A ferromagnet with one antiferromagnetic bond on a graph of six sites and ten bonds

For spins ½, Dᵢⱼ = 1/4 − Sᵢ·Sⱼ projects a pair on its singlet. Up to which K is the polarized state, of energy 0, a ground state?
  (a) H = D₁₂ + 2D₁₃ + 2D₂₄ + 2D₂₅ + 2D₃₄ + D₃₅ + 2D₃₆ + 2D₄₅ + 2D₅₆ − K·D₁₄
  (b) H = D₁₂ + 3D₁₃ + 3D₁₄ + 3D₂₄ + 3D₂₅ + 4D₃₅ + D₃₆ + 4D₄₅ + D₅₆ − K·D₃₄
  (c) H = 3D₁₂ + 3D₁₃ + 3D₁₄ + 3D₂₄ + 3D₂₅ + 4D₃₄ + D₃₆ + 4D₄₅ + D₅₆ − K·D₃₅

Bounds are rounded outwards (lower ones down, upper ones up).

(a) By the octopus inequality of Caputo, Liggett and Richthammer, a star of positive couplings obeys Σᵢ JᵢDₖᵢ ≥ Σ JᵢJⱼDᵢⱼ/ΣJ, summed over the pairs of its ends, just as a star of conductances equals a mesh. Remove sites 6, 2, 3 and 5 in turn:
  2D₃₆ + 2D₅₆ ≥ D₃₅, making 2D₃₅
  D₁₂ + 2D₂₄ + 2D₂₅ ≥ (2/5)D₁₄ + (2/5)D₁₅ + (4/5)D₄₅, making (14/5)D₄₅
  2D₁₃ + 2D₃₄ + 2D₃₅ ≥ (2/3)D₁₄ + (2/3)D₁₅ + (2/3)D₄₅, making (16/15)D₁₄, (16/15)D₁₅ and (52/15)D₄₅
  (16/15)D₁₅ + (52/15)D₄₅ ≥ (208/255)D₁₄, making (32/17)D₁₄
So H ≥ (32/17 − K)D₁₄, whatever the number of flipped spins.

One flipped spin with amplitudes cᵢ has 2⟨ψ|Dᵢⱼ|ψ⟩ = (cᵢ − cⱼ)². Take the network's voltages, in reverse order: c₁ = 34, c₄ = 0,
  c₅ = (13c₄ + 4c₁)/17 = 8
  c₃ = (c₁ + c₄ + c₅)/3 = 14
  c₂ = (c₁ + 2c₄ + 2c₅)/5 = 10
  c₆ = (c₃ + c₅)/2 = 11
Then 2⟨ψ|H|ψ⟩ = 24² + 2·20² + 2·10² + 2·2² + 2·14² + 6² + 2·3² + 2·8² + 2·3² − 34²K = 2176 − 1156K. The threshold is exactly K = 32/17 ≈ 1.8824.

Subtracting the mean of c leaves this unchanged, and makes the squared norm 1637 − 77²/6 = 3893/6. At K = 2, then, the ground-state energy is at least 32/17 − 2 = −2/17 ≥ −0.1177 and at most (2176 − 2312)/(2·(3893/6)) = −24/229 ≤ −0.1048. Numerically (uncertified) it is −0.105.

(b) Remove sites 6, 1, 2 and 5 in turn:
  D₃₆ + D₅₆ ≥ (1/2)D₃₅, making (9/2)D₃₅
  D₁₂ + 3D₁₃ + 3D₁₄ ≥ (3/7)D₂₃ + (3/7)D₂₄ + (9/7)D₃₄, making (24/7)D₂₄
  (3/7)D₂₃ + (24/7)D₂₄ + 3D₂₅ ≥ (3/14)D₃₄ + (3/16)D₃₅ + (3/2)D₄₅, making (3/2)D₃₄, (75/16)D₃₅ and (11/2)D₄₅
  (75/16)D₃₅ + (11/2)D₄₅ ≥ (825/326)D₃₄, making (657/163)D₃₄
So H ≥ (657/163 − K)D₃₄.

The voltages are c₃ = 163, c₄ = 0,
  c₅ = (75c₃ + 88c₄)/163 = 75
  c₂ = (8c₄ + 7c₅ + c₃)/16 = 43
  c₁ = (c₂ + 3c₃ + 3c₄)/7 = 76
  c₆ = (c₃ + c₅)/2 = 119
Then 2⟨ψ|H|ψ⟩ = 33² + 3·87² + 3·76² + 3·43² + 3·32² + 4·88² + 44² + 4·75² + 44² − 163²K = 107091 − 26569K. The threshold is exactly K = 657/163 ≈ 4.0307.

The squared norm becomes 53980 − 476²/6 = 48652/3. At K = 5, then, the ground-state energy is at least 657/163 − 5 = −158/163 ≥ −0.9694 and at most (107091 − 132845)/(2·(48652/3)) ≤ −0.7940. Numerically it is −0.847.

(c) Remove sites 6, 1, 2 and 4 in turn:
  D₃₆ + D₅₆ ≥ (1/2)D₃₅
  3D₁₂ + 3D₁₃ + 3D₁₄ ≥ D₂₃ + D₂₄ + D₃₄, making 4D₂₄ and 5D₃₄
  D₂₃ + 4D₂₄ + 3D₂₅ ≥ (1/2)D₃₄ + (3/8)D₃₅ + (3/2)D₄₅, making (11/2)D₃₄, (7/8)D₃₅ and (11/2)D₄₅
  (11/2)D₃₄ + (11/2)D₄₅ ≥ (11/4)D₃₅, making (29/8)D₃₅
So H ≥ (29/8 − K)D₃₅.

The voltages are c₃ = 8, c₅ = 0,
  c₄ = (c₃ + c₅)/2 = 4
  c₂ = (4c₄ + 3c₅ + c₃)/8 = 3
  c₁ = (c₂ + c₃ + c₄)/3 = 5
  c₆ = (c₃ + c₅)/2 = 4
Then 2⟨ψ|H|ψ⟩ = 3·2² + 3·3² + 3·1² + 3·1² + 3·3² + 4·4² + 4² + 4·4² + 4² − 8²K = 232 − 64K. The threshold is exactly K = 29/8 = 3.625.

The squared norm becomes 130 − 24²/6 = 34. At K = 4, then, the ground-state energy is at least 29/8 − 4 = −3/8 = −0.375 and at most (232 − 256)/(2·34) = −6/17 ≤ −0.3529. Numerically it is −0.354.